Finite-size gap criteria for a qubit chain with a matrix-product ground state

On an infinite chain with the states |0⟩, |1⟩, Ω has amplitudes ⋯A(s₁)A(s₂)⋯, where
A(0) = [[1,1], [1,1]]
A(1) = [[2,0], [1,0]]
In H = Σhᵢ, each h projects 3 adjacent sites on the kernel of their density matrix in Ω. Bound the bulk gap Δ.

All bounds are rounded outwards (lower ones down, upper ones up).

The entries of A(s₁)A(s₂)A(s₃) give the 3-site states that occur in Ω:
(1,1): 4|000⟩ + 6|001⟩ + 3|010⟩ + 6|011⟩ + 4|100⟩ + 6|101⟩ + 4|110⟩ + 8|111⟩
(1,2): 4|000⟩ + 3|010⟩ + 4|100⟩ + 4|110⟩
(2,1): 4|000⟩ + 6|001⟩ + 3|010⟩ + 6|011⟩ + 2|100⟩ + 3|101⟩ + 2|110⟩ + 4|111⟩
(2,2): 4|000⟩ + 3|010⟩ + 2|100⟩ + 2|110⟩
They span 4 of 8 dimensions. Products of length 2 span all 2×2 matrices and 3 sites have exactly 4 zero-energy states. So on any longer stretch those differ only by their end indices, and Ω is the infinite chain's only one. The range of h is the orthogonal complement, spanned by these orthogonal vectors (squared norms in brackets):
φ₁ = 3|000⟩ − 4|010⟩ (25)
φ₂ = |001⟩ − |011⟩ (2)
φ₃ = |100⟩ − |110⟩ (2)
φ₄ = 4|101⟩ − 3|111⟩ (25)

H² is H plus anticommutators, and only those of overlapping terms can be negative. Projectors obey {h₁,h₂} ≥ −c(h₁ + h₂), where c² is the largest eigenvalue x < 1 of h₁h₂. Its distinct blocks with such an x above 0, with the inner products of the unnormalized vectors:
φ₁|0⟩, φ₂|0⟩ against |0⟩φ₁, |0⟩φ₃: [[9,−4], [−4,1]]; (2500x − 49)(x − 1) = 0; x = 49/2500
So c ≤ 0.14, and likewise 0 at distance 2: H² ≥ (1 − 2Σc)H gives Δ ≥ 0.72.

Finite-size criteria. Let εₘ be the least nonzero level of m consecutive terms. Here ε₉ ≥ 0.7337, so for weights wⱼ the translates of (Σwⱼhⱼ)² sum to at least ε₉(Σwⱼ)²H/9, by Cauchy–Schwarz. That sum counts the products of terms n apart with weight qₙ = Σwⱼwⱼ₊ₙ. Compared with q₂H², it lacks only products of commuting terms, which are ≥ 0, and h² = h and {h,h′} ≤ h² + h′² bound its excess.
Knabe's flat weights: w = (1, 1, 1, 1, 1, 1, 1, 1, 1), q = (9, 8, 7, 6, 5, 4, 3, 2, 1), so 7H² + 4H ≥ (9²/9)·0.7337H, and Δ ≥ 0.3719.
Gosset and Mozgunov's j(m + 1 − j): w = (9, 16, 21, 24, 25, 24, 21, 16, 9), q = (3333, 3168, 2772, 2240, 1659, 1104, 634, 288, 81), so 2772H² + 1353H ≥ (165²/9)·0.7337H, and Δ ≥ 0.312.

The transfer map E(X) = ΣA(s)XA(s)ᵀ is [[5,1,1,1], [3,1,1,1], [3,1,1,1], [2,1,1,1]] on X₁₁,X₁₂,X₂₁,X₂₂. From x²(x − 1)(x − 7) = 0 its top eigenvalue is λ = 7, with left eigenvector L = [[4,1], [1,1]] and right R = [[7,5], [5,4]]. The next in modulus is 1, so the correlation length is 0.514.

Upper bound. Superpose, with phases zˣ = e^(ikx), the states in which site x has B in place of A, where B(0) = 0, B(1) = 2e₁₁ + e₂₁ in matrix units eᵢⱼ. A term of H feels only the copies with B under it, and each φ contributes:
φ | N = ⟨φ|BAA + zABA + z²AAB⟩ | tr(N†LNR)/‖φ‖²
φ₁ | −12ze₁₁ − 12ze₁₂ − 12ze₂₁ − 12ze₂₂ | 21168/25
φ₂ | −6ze₁₁ − 6ze₂₁ | 882
φ₃ | −4ze₁₁ − 4ze₁₂ − 2ze₂₁ − 2ze₂₂ | 882
φ₄ | −24ze₁₁ − 12ze₂₁ | 21168/25
The sum 86436/25, over λ³tr(LR) = 14406, is the energy per site: 6/25 at k = 0. Less their component 1/2 along Ω, copies 0,1,2,3 sites apart overlap by 1/4, 1/28, 1/196, 1/1372, and the Fourier sum of all overlaps is the squared norm per site, 1/3. So Δ ≤ 18/25. The single mode Σₓe^(ikx)(Oₓ − ⟨O⟩)Ω with O = |0⟩⟨0| and k = 0 gives 18/25. Optimizing B on 1, 2, 3, 4, 5, 6 sites (4, 8, 16, 32, 64, 128 parameters, 0.08 s) gives Δ ≤ 18/25, 18/25, 18/25, 18/25, 18/25, 18/25 at k = 0.

The lower bounds from each length follow. A semidefinite program also finds a γ for which H² − γH splits into positive m-term pieces and positive distant products, so Δ ≥ γ.
m | largest matrix | εₘ ≥ | Knabe | Gosset–Mozgunov | unknowns in the program | γ | seconds
3 | 8 | 0.8020 | none | none | 24 | 0.719999 | 0.02
4 | 16 | 0.7734 | none | none | – | not run | <0.01
5 | 32 | 0.7575 | none | none | – | not run | <0.01
6 | 64 | 0.7477 | 0.121 | none | – | not run | 0.01
7 | 128 | 0.7413 | 0.237 | 0.117 | – | not run | 0.04
8 | 256 | 0.7368 | 0.315 | 0.233 | – | not run | 0.1
9 | 512 | 0.7337 | 0.3719 | 0.312 | – | not run | 0.9

So Δ = 18/25 exactly.

Multiplying A(1) by t and rebuilding h gives these brackets, from γ on 3 terms and B on 5 sites:
t | correlation length | Δ
1/3 | 0.317 | 0.914 to 0.915
1/2 | 0.400 | 0.836 to 0.838
1 | 0.514 | 0.719 to 0.720
2 | 0.400 | 0.836 to 0.838
3 | 0.317 | 0.914 to 0.915